The saturation field of the spin-½ Heisenberg comb on a J₁–J₂ backbone

Each cell n ∈ ℤ has spins aₙ and bₙ of length ½ (ħ = 1), and

H = H₀ − h Sᶻ_total, with H₀ = Σₙ [aₙ·aₙ₊₁ + 2 aₙ·bₙ + aₙ·aₙ₊₂].

Bracket h_sat, the least h at which the polarized state is a ground state.

Upper bounds are rounded up.

The polarized state has ⟨H₀⟩ = 2 × 1/4 + 2 × 1/4 = 1 per cell. A magnon (one spin lowered by a step) of momentum k costs an eigenvalue of h + T, where the Hermitian matrix T has

T_aa = −3 + cos k + cos 2k, T_bb = −1, T_ab = 1.

With u = cos k, det(h + T) = h² + 2u²h + uh − 5h − 2u² − u + 3. This is h(h − 2) at k = 0 and h² − 4h + 2 at k = π. Over all k, the largest root in h occurs at cos k = −1/4. Below it a magnon lowers the energy, so h_sat ≥ h₁ = (41 + √881)/16 ≈ 4.41760.

For each spin let ν = ½ − Sᶻ and β = S⁺. Then, summing the quadratic form over sites, H = const + β†(h + T)β + V, with

V = Σₙ [ν(aₙ)ν(aₙ₊₁) + 2 ν(aₙ)ν(bₙ) + ν(aₙ)ν(aₙ₊₂)].

Every part is nonnegative at h₁, so h_sat = h₁ exactly.

For comparison, H is the sum of the translates of

K = (1/2) (a₁·a₂ + a₂·a₃) + a₁·b₁ + a₂·b₂ + a₁·a₃ − h[(1/3) (aᶻ₁ + aᶻ₂ + aᶻ₃) + (1/2) (bᶻ₁ + bᶻ₂)],

whose polarized state lies below all its states with 1, 2, 3 and 4 magnons beyond h ≈ 5.0181, 3.725, 2.297 and 1.057 respectively (no larger number needs more than the highest of these), so h_sat ≤ 5.019. Adding to K the best terms that cancel between translates gives 4.41761.

With coupling g on aₙ·aₙ₊₁ + aₙ·aₙ₊₂, the cluster a₁…a₄ confirms each h₁ as h_sat to 0.00001:

g | h₁ | reached at
−1 | 2 | k = 0
0.25 | (89 + √4721)/64 ≈ 2.4642 | cos k = −1/4
0.5 | (57 + √1649)/32 ≈ 3.0502 | cos k = −1/4
1.5 | (107 + √6649)/32 ≈ 5.8919 | cos k = −1/4
2 | (33 + √689)/8 ≈ 7.4061 | cos k = −1/4
3 | (91 + √5881)/16 ≈ 10.4805 | cos k = −1/4